Sharing the kinetic energy among the terms of the potential −10/√r + ln r

In the continuum in three dimensions, H = −∇² + V(r) (ħ = 1, mass ½), with V(r) = −10/√r + ln r. Bound the lowest level E for ℓ = 0, ℓ = 4 and ℓ = 6 by splitting H into two one-term problems. Errors, in brackets, are relative to the kinetic energy.

Bounds are rounded outwards (lower ones down, upper ones up), and the scaled levels ε are rounded down. Errors come from the printed numbers.

Give each term a share x of T = −∇². The lowest level of a sum is at least the sum of the lowest levels, which by scaling are 10^(4/3) ε/x^(1/3) for −10/√r and [ε − ½ ln(1/x)] for ln r. Each ε is the level for coefficients of unit size. It depends on λ, where the centrifugal term is (λ² − ¼)/r². Validated node counts bound ε from below. The best shares make ⟨T⟩ equal in the pieces' own ground states. Next, λ²/r² can have its own shares y, so that a piece's kinetic part is proportional to x(−d²/dr² − 1/(4r²)) + yλ²/r², and its own λ is λ√(y/x). The best y make the pieces agree on ⟨1/r²⟩ too. Moments are uncertified, as is a piece's slack, which is its energy in the true state minus its lowest level. Errors are measured from the middle of the true level's interval.

For ℓ = 0, λ = 0.5, and the true level has −9.85705 < E < −9.85704, ⟨T⟩ ≈ 3.80 and ⟨1/r²⟩ ≈ 6.66. With ε = −0.438042 and 1.04433, equal shares give −11.890 + 0.698, or E ≥ −11.20 (35%), and ⟨T⟩ ≈ 7.93 and 1.00. Shares 0.868 and 0.132 give −9.89333 + 0.03185, or E ≥ −9.8615 (0.12%), with ⟨T⟩ ≈ 3.80 and 3.79, and ⟨1/r²⟩ ≈ 6.74 and 6.16. With both kinds of share:
term | x | y | own λ | ε | level | ⟨1/r²⟩ | share of slack
−10/√r | 0.85 | 0.889 | 0.51134 | −0.435129 | −9.89643 | 6.66 | 15%
ln r | 0.15 | 0.111 | 0.43012 | 0.985871 | 0.03731 | 6.67 | 85%
This sums to E ≥ −9.8592 (0.057%), so y removes 52% of the error. The radial function exp(−½r/b) has ⟨H⟩ ≈ 0.25/b² − 6.6467/√b + 0.922784 + ln b. At b = 0.257 that is 3.7851 − 13.1111 − 0.4359, so E ≤ −9.761 (2.5%). The radial function exp(−½(r/b)^1.3) has ⟨H⟩ ≈ 0.588991/b² − 8.274525/√b + 0.464773 + ln b. At b = 0.394 that is 3.79417 − 13.18241 − 0.46663, so E ≤ −9.8548 (0.059%).

For ℓ = 4, λ = 4.5, and the true level has −1.9644809 < E < −1.9644808, ⟨T⟩ ≈ 1.78 and ⟨1/r²⟩ ≈ 0.0767. With ε = −0.159171 and 2.49711, equal shares give −4.3206 + 2.1505, or E ≥ −2.18 (12%), and ⟨T⟩ ≈ 2.88 and 1.00. Shares 0.719 and 0.281 give −3.827845 + 1.862410, or E ≥ −1.96544 (0.054%), with ⟨T⟩ ≈ 1.77 and 1.78, and ⟨1/r²⟩ ≈ 0.0771 and 0.0759. With both kinds of share:
term | x | y | own λ | ε | level | ⟨1/r²⟩
−10/√r | 0.66 | 0.727 | 4.7229 | −0.154709 | −3.8282557 | 0.0767
ln r | 0.34 | 0.273 | 4.0323 | 2.40311 | 1.8637052 | 0.0769
This sums to E ≥ −1.964551 (0.0039%), so y removes 93% of the error. The radial function r⁴ exp(−½(r/b)^1.3) has ⟨H⟩ ≈ 1.11556925/b² − 4.54411101/√b + 1.59636754 + ln b. At b = 0.793 that is 1.7739859 − 5.1028446 + 1.3644355, so E ≤ −1.964423 (0.0033%).

For ℓ = 6, λ = 6.5, and the true level has −0.8766423 < E < −0.8766422, ⟨T⟩ ≈ 1.54 and ⟨1/r²⟩ ≈ 0.0333. With ε = −0.127737 and 2.82191, equal shares give −3.467 + 2.475, or E ≥ −1.00 (8.0%), and ⟨T⟩ ≈ 2.31 and 1.00. Shares 0.676 and 0.324 give −3.135700 + 2.258404, or E ≥ −0.87730 (0.043%), with ⟨T⟩ ≈ 1.55 and 1.54, and ⟨1/r²⟩ ≈ 0.0334 and 0.0329. With both kinds of share:
term | x | y | own λ | ε | level | ⟨1/r²⟩
−10/√r | 0.62 | 0.682 | 6.8173 | −0.124075 | −3.1348761 | 0.0333
ln r | 0.38 | 0.318 | 5.9461 | 2.74199 | 2.2581980 | 0.0332
This sums to E ≥ −0.876679 (0.0024%), so y removes 94% of the error. The radial function r⁶ exp(−½(r/b)^1.3) has ⟨H⟩ ≈ 1.29231406/b² − 3.9972994/√b + 1.8474824 + ln b. At b = 0.915 that is 1.5435684 − 4.1788437 + 1.7586512, so E ≤ −0.876624 (0.0012%).